Exactly solvable pieces for the spin-1/2 Heisenberg model on a bond-depleted face-centred cubic lattice, J = (1/3, −1, 1)

Spins 1/2 sit on an infinite face-centred cubic lattice with 1/3 of its bonds removed. Its 3D cell has two sites (A1, A2), and A2(−1,1,0) is A2 shifted by (−1,1,0) cells. Each cell's eight bonds form three symmetry classes:
class 1, J₁ = 1/3: A1–A2, A1–A2(−1,1,0), A1–A2(1,0,1), A1–A2(0,1,1) (making sheets)
class 2, J₂ = −1: A1–A1(1,0,0), A2–A2(0,1,0) (making chains)
class 3, J₃ = 1: A1–A1(1,−1,0), A2–A2(1,−1,0) (making chains)
H = Σ J Sᵢ·Sⱼ counts each bond once, with ħ = 1. Bound the ground-state energy per site, e.

Decimal bounds are rounded outwards (lower ones down, upper ones up). Gaps and percentages come from the printed numbers.

Let cₖ be the mean of ⟨S·S⟩ over class k. The classes have 2, 1 and 1 bonds per site, so e = (2/3)c₁ − c₂ + c₃. An operator inequality on a small piece, averaged over its symmetry copies, constrains c₁, c₂ and c₃ in any state. Minimizing e under such constraints gives a lower bound. A piece's sites are numbered as listed, and a sum of spins shares its letter with its quantum number.

Single bonds allow −3/4 ≤ c₁, c₂, c₃ ≤ 1/4, so e ≥ −3/2, with the optimum c = (−3/4, 1/4, −3/4).

Stars.
(a) On the three-arm star {A1, A2, A1(1,−1,0), A1(−1,1,0)}, K = S₂+S₃+S₄ and T = S₁+K give S₁·K = (1/2)T(T+1) − (1/2)K(K+1) − 3/8, with minimum −5/4 at (K, T) = (3/2, 1) (next −3/4 at (1/2, 0), then 1/4 at (1/2, 1)). Its bonds 1–2 (class 1) and 1–3, 1–4 (class 3) give c₁ + 2c₃ ≥ −5/4, which the last optimum's −9/4 violates.
(b) On the four-arm star {A1, A2, A1(1,−1,0), A1(−1,1,0), A2(−1,1,0)}, K = S₂+S₃+S₄+S₅ and T = S₁+K give S₁·K = (1/2)T(T+1) − (1/2)K(K+1) − 3/8, with minimum −3/2 at (K, T) = (2, 3/2) (next −1 at (1, 1/2), then 0 at (0, 1/2)). Its bonds 1–2, 1–5 (class 1) and 1–3, 1–4 (class 3) give 2c₁ + 2c₃ ≥ −3/2, which the last optimum's −3 violates.
By c₂ ≤ 1/4, (a) and (b), e = (−c₂) + (1/3)(c₁ + 2c₃) + (1/6)(2c₁ + 2c₃) ≥ −1/4 − 5/12 − 1/4 = −11/12, now at c = (−1/4, 1/4, −1/2).

Simplices.
(c) On the triangle {A1, A2, A1(1,−1,0)}, T = S₁+S₂+S₃ gives S₁·S₂ + S₁·S₃ + S₂·S₃ = (1/2)T(T+1) − 9/8, with minimum −3/4 at T = 1/2 (next 3/4 at 3/2). Its bonds 1–2, 2–3 (class 1) and 1–3 (class 3) give 2c₁ + c₃ ≥ −3/4, which the last optimum's −1 violates.
The new optimum also rests on a piece of an earlier kind.
(d) On the two-arm star {A1, A1(1,−1,0), A1(−1,1,0)}, K = S₂+S₃ and T = S₁+K give S₁·K = (1/2)T(T+1) − (1/2)K(K+1) − 3/8, with minimum −1 at (K, T) = (1, 1/2) (next 0 at (0, 1/2), then 1/2 at (1, 3/2)). Its two bonds of class 3 give 2c₃ ≥ −1, which the last optimum's −1 just meets.
By c₂ ≤ 1/4, (d) and (c), e = (−c₂) + (1/3)(2c₃) + (1/3)(2c₁ + c₃) ≥ −1/4 − 1/3 − 1/4 = −5/6, now at c = (−1/8, 1/4, −1/2).

Complete multipartite pieces gain nothing, as c = (−1/8, 1/4, −1/2) still satisfies all 4 inequalities kept for these pieces, which aren't listed here.

Pieces with weighted inner bonds.
(e) On the 5-site piece {A1, A1(1,−1,0), A1(−1,1,0), A2, A2(−1,1,0)}, K = S₄+S₅, L = S₂+S₃+K and T = S₁+L give 2S₁·L + S₄·S₅ = T(T+1) − L(L+1) + (1/2)K(K+1) − 3/2, with minimum −11/4 at (K, L, T) = (0, 1, 1/2) and (1, 2, 3/2) (next −7/4 at (1, 1, 1/2)). Its bonds 1–4, 1–5 (class 1) and 1–2, 1–3, 4–5 (class 3), counted with their weights, give 4c₁ + 5c₃ ≥ −11/4, which the last optimum's −3 violates.
By c₂ ≤ 1/4, (d) and (e), e = (−c₂) + (1/12)(2c₃) + (1/6)(4c₁ + 5c₃) ≥ −1/4 − 1/12 − 11/24 = −19/24, now at c = (−1/16, 1/4, −1/2).

Trial states give upper bounds.
Point the spins in a plane, with A1 at 0°, A2 at 115°, and turn them by 295°, 65° and 65° per cell along the three axes. Then c₁ = (1/4)cos 115°, c₂ = (1/4)cos 65° and c₃ = (1/4)cos 130°, so e ≤ −0.3367.
Put the whole cell up, reversing with each step along the second axis. Then 2 of 4, 1 of 2 and 2 of 2 bonds are antiparallel, so c = (0, 0, −1/4) and e ≤ −1/4 = −0.25.
On each antiparallel bond of class 3, with i up and j down, now apply exp(−2iθ SˣᵢSʸⱼ), and write s = sin θ, u = cos θ. These gates commute, and a partner of spin S shortens a site's mean spin by u^(2S). Summing 2S over a site's partners gives m = 2. With g = uᵐ⁻¹, a gated bond's ⟨S·S⟩ is multiplied by gᵢgⱼ + s(gᵢ + gⱼ), and any other's by u^(2S) for each partner that its ends don't share:
  c₁ = 0
  c₂ = 0
  c₃ = −(1/4)u² − (1/2)su
At s = 0.53, c ≈ (0, 0, −0.40449) and e ≤ −0.4044.
Or isolate the bonds {A1, A1(1,−1,0)} and {A2, A2(1,−1,0)}, repeated by (1,0,0), (1,−1,1) and (1,−2,0). Rotation-averaged ground states make all other bonds vanish. So e ≤ (−2 × 3/4)/4 = −3/8 = −0.375.

Each row keeps the pieces above it, except in the last column. Gaps run from the exact fractions above to the −0.4044 of the gated state, relative to its magnitude.
pieces added | inequalities kept for these pieces (the strongest for each left side) | e ≥ | gap | e ≥ from these and single bonds
single bonds | 6 | −1.5000 | 271% | −1.5000
stars | 18 | −0.9167 | 127% | −0.9167
simplices | 1 | −0.8334 | 106% | −1.0000
complete multipartite pieces | 4 | −0.8334 | 106% | −1.1667
pieces with weighted inner bonds | 50 | −0.7917 | 96% | −0.8056
The last column also rests on:
  2c₁ + 2c₃ ≥ −2, from equal weights on the square {A1, A2, A1(1,−1,0), A2(−1,1,0)} (opposite corners first)
  −4c₁ + c₃ ≥ −3/4, from weights 1 (2–3) and −2 (1–2, 1–3) on the triangle {A1, A2, A2(−1,1,0)}
  for simplices, e = (−c₂) + (2/3)c₃ + (1/3)(2c₁ + c₃) ≥ −1/4 − 1/2 − 1/4 = −1
  for complete multipartite pieces, e = (−c₂) + (1/3)c₃ + (1/3)(2c₁ + 2c₃) ≥ −1/4 − 1/4 − 2/3 = −7/6
  for pieces with weighted inner bonds, e = (−c₂) + (1/36)(−4c₁ + c₃) + (7/36)(4c₁ + 5c₃) ≥ −1/4 − 1/48 − 77/144 = −29/36
Of the inequalities kept in all rows together, 66 aren't printed above, as no bound in the table needs them.

So −0.7917 ≤ e ≤ −0.4044. The gated state leaves slack 0.2500 in c₂ ≤ 1/4, 0.1910 in (d) and 0.7276 in (e). Multiplied by 1, 1/12 and 1/6, that is 65%, 4% and 31% of the gap of 0.3873. With e ≤ −0.4044, single bonds and the lettered inequalities force c₁ ≥ −0.447; c₂ ≥ −0.138; −0.500 ≤ c₃ ≤ 0.144.

Varying J₃ alone also uses:
  8c₁ + 2c₃ ≥ −5/2, from weights 2 (1–2, 1–3, 1–4, 1–5) and 1 (2–3, 4–5) on the bow tie {A1, A2, A2(−1,1,0), A2(1,0,1), A2(0,1,1)}
  8c₁ + 6c₃ ≥ −7/2, from weights 2 (1–2, 1–3, 1–4, 1–5, 1–6, 1–7) and 1 (4–5, 6–7) on the 7-site piece {A1, A1(1,−1,0), A1(−1,1,0), A2, A2(−1,1,0), A2(1,0,1), A2(0,1,1)}
  10c₁ + 5c₃ ≥ −13/4, from weights 2 (1–2, 1–3, 1–4, 1–5, 1–6, 1–7) and 1 (2–3, 4–5, 6–7) on the three-triangle windmill {A1, A2, A1(1,−1,0), A1(−1,1,0), A2(−1,1,0), A2(1,0,1), A2(0,1,1)}
  16c₁ + 6c₃ ≥ −5, from weights 3 (1–2, 1–3, 1–4, 1–5, 1–6, 1–7) and 1 (2–3, 2–4, 5–6, 5–7) on the 7-site piece {A1, A1(1,−1,0), A2, A2(1,0,1), A1(−1,1,0), A2(−1,1,0), A2(0,1,1)}
The bound is then a broken line:
J₃ | optimal c | e ≥
0 to 1/6 | (−3/8, 1/4, 1/4) | −1/2 + (1/4)J₃
1/6 to 1/4 | (−5/16, 1/4, 0) | −11/24
1/4 to 1/3 | (−11/40, 1/4, −1/10) | −13/30 − (1/10)J₃
1/3 to 1/2 | (−1/10, 1/4, −9/20) | −19/60 − (9/20)J₃
1/2 to 2 | (−1/16, 1/4, −1/2) | −7/24 − (1/2)J₃